Anderson's cluster bound for the Ising model in a tilted field on the infinite triangular lattice

Each site is bonded to its six nearest neighbours. With Pauli matrices, H = Σ J ZᵢZⱼ − Σ h Xᵢ − Σ b Zᵢ. Enclose the ground-state energy per site, e₀, for
  (a) J = −1; h = 2; b = 2
  (b) J = −1; h = 9; b = 1
  (c) J = −1; h = 8; b = 2

Bounds are rounded outwards (lower ones down, upper ones up). Percentages come from the rounded numbers as printed.

(a) The lattice contains a triangle, with bonds 1–2, 1–3, 2–3. Let K be the same model on this cluster, with J = −3; h = 2; b = 2. Its couplings total ΣJ = −9, Σh = 6, Σb = 6, which is what H has for 3 sites, counting half of each bond at a site. The lattice's symmetries reach every site and every bond, so all copies of K add up to a multiple of H. Hence e₀ is at least K's lowest level divided by that number of sites.

No off-diagonal element is positive, so by Perron–Frobenius some ground state is nonnegative and has every symmetry. Up to the site permutations (1 2 3) and (1 2), the amplitudes (with their weights) are ψ₁ on ↑↑↑ (1), ψ₂ on ↓↑↑ (3), ψ₃ on ↓↓↑ (3), ψ₄ on ↓↓↓ (1). The weight w counts the configurations that share an amplitude. K is symmetric for the squared norm Σ wψ², and ⟨K⟩ = Σ wψ(Kψ)/Σ wψ². On the amplitudes, K acts as
  (Kψ)₁ = −15ψ₁ − 6ψ₂
  (Kψ)₂ = −2ψ₁ + ψ₂ − 4ψ₃
  (Kψ)₃ = −4ψ₂ + 5ψ₃ − 2ψ₄
  (Kψ)₄ = −6ψ₃ − 3ψ₄
For any positive ψ, the lowest level is a weighted average of the entry-by-entry ratios Kψ/ψ, as the overlap of ψ with that nonnegative ground state shows. So the least ratio is a lower bound (Barta). ψ = (71, 9, 2, 1) gives Kψ = (−1119, −141, −28, −15), so e₀ ≥ (−1119/71)/3 = −373/71 ≥ −5.2536.

For an upper bound, give every site the unnormalized amplitudes (8, 1) on ↑, ↓, with ⟨Z⟩ = 63/65 and ⟨X⟩ = 16/65. With 3 bonds per site, e₀ ≤ −3·(63/65)·(63/65) − 2·(16/65) − 2·(63/65) ≤ −5.2489.

Hence −5.2536 ≤ e₀ ≤ −5.2489, a gap of 0.090% of the trial energy's depth below the spectrum's mean (at 0).

(b) The lattice contains a triangle, with bonds 1–2, 1–3, 2–3. Let K be the same model on this cluster, with J = −3; h = 9; b = 1. Its couplings total ΣJ = −9, Σh = 27, Σb = 3, which is what H has for 3 sites.

Now
  (Kψ)₁ = −12ψ₁ − 27ψ₂
  (Kψ)₂ = −9ψ₁ + 2ψ₂ − 18ψ₃
  (Kψ)₃ = −18ψ₂ + 4ψ₃ − 9ψ₄
  (Kψ)₄ = −27ψ₃ − 6ψ₄
ψ = (98, 59, 50, 61) gives Kψ = (−2769, −1664, −1411, −1716), so e₀ ≥ (−2769/98)/3 = −923/98 ≥ −9.4184.

For an upper bound, give every site the unnormalized amplitudes (4, 3) on ↑, ↓, with ⟨Z⟩ = 7/25 and ⟨X⟩ = 24/25. With 3 bonds per site, e₀ ≤ −3·(7/25)·(7/25) − 9·(24/25) − 7/25 = −9.1552.

Hence −9.4184 ≤ e₀ ≤ −9.1552, a gap of 2.9% of the trial energy's depth below the spectrum's mean (at 0).

(c) The lattice contains two triangles that share a side, with bonds 1–2, 1–3, 2–3, 2–4, 3–4. Let K be the same model on this cluster, with J = −3; h = 8 on sites 1, 4 and 12 elsewhere; b = 2 on sites 1, 4 and 3 elsewhere. Its couplings total ΣJ = −15, Σh = 40, Σb = 10, which is what H has for 5 sites.

Up to the site permutations (1 4) and (2 3), the amplitudes (with their weights) are ψ₁ on ↑↑↑↑ (1), ψ₂ on ↓↑↑↑ (2), ψ₃ on ↑↓↑↑ (2), ψ₄ on ↓↓↑↑ (4), ψ₅ on ↓↑↑↓ (1), ψ₆ on ↑↓↓↑ (1), ψ₇ on ↓↓↓↑ (2), ψ₈ on ↓↓↑↓ (2), ψ₉ on ↓↓↓↓ (1). Now
  (Kψ)₁ = −25ψ₁ − 16ψ₂ − 24ψ₃
  (Kψ)₂ = −8ψ₁ − 9ψ₂ − 24ψ₄ − 8ψ₅
  (Kψ)₃ = −12ψ₁ − ψ₃ − 16ψ₄ − 12ψ₆
  (Kψ)₄ = −12ψ₂ − 8ψ₃ + 3ψ₄ − 12ψ₇ − 8ψ₈
  (Kψ)₅ = −16ψ₂ + 7ψ₅ − 24ψ₈
  (Kψ)₆ = −24ψ₃ + 11ψ₆ − 16ψ₇
  (Kψ)₇ = −24ψ₄ − 8ψ₆ + 3ψ₇ − 8ψ₉
  (Kψ)₈ = −16ψ₄ − 12ψ₅ + 7ψ₈ − 12ψ₉
  (Kψ)₉ = −16ψ₇ − 24ψ₈ − 5ψ₉
ψ = (85, 42, 40, 26, 22, 24, 21, 18, 20) gives Kψ = (−3757, −1858, −1764, −1142, −950, −1032, −913, −794, −868), so e₀ ≥ (−929/21)/5 = −929/105 ≥ −8.8477.

For an upper bound, give every site the unnormalized amplitudes (7, 4) on ↑, ↓, with ⟨Z⟩ = 33/65 and ⟨X⟩ = 56/65. With 3 bonds per site, e₀ ≤ −3·(33/65)·(33/65) − 8·(56/65) − 2·(33/65) ≤ −8.6809.

Hence −8.8477 ≤ e₀ ≤ −8.6809, a gap of 1.9% of the trial energy's depth below the spectrum's mean (at 0).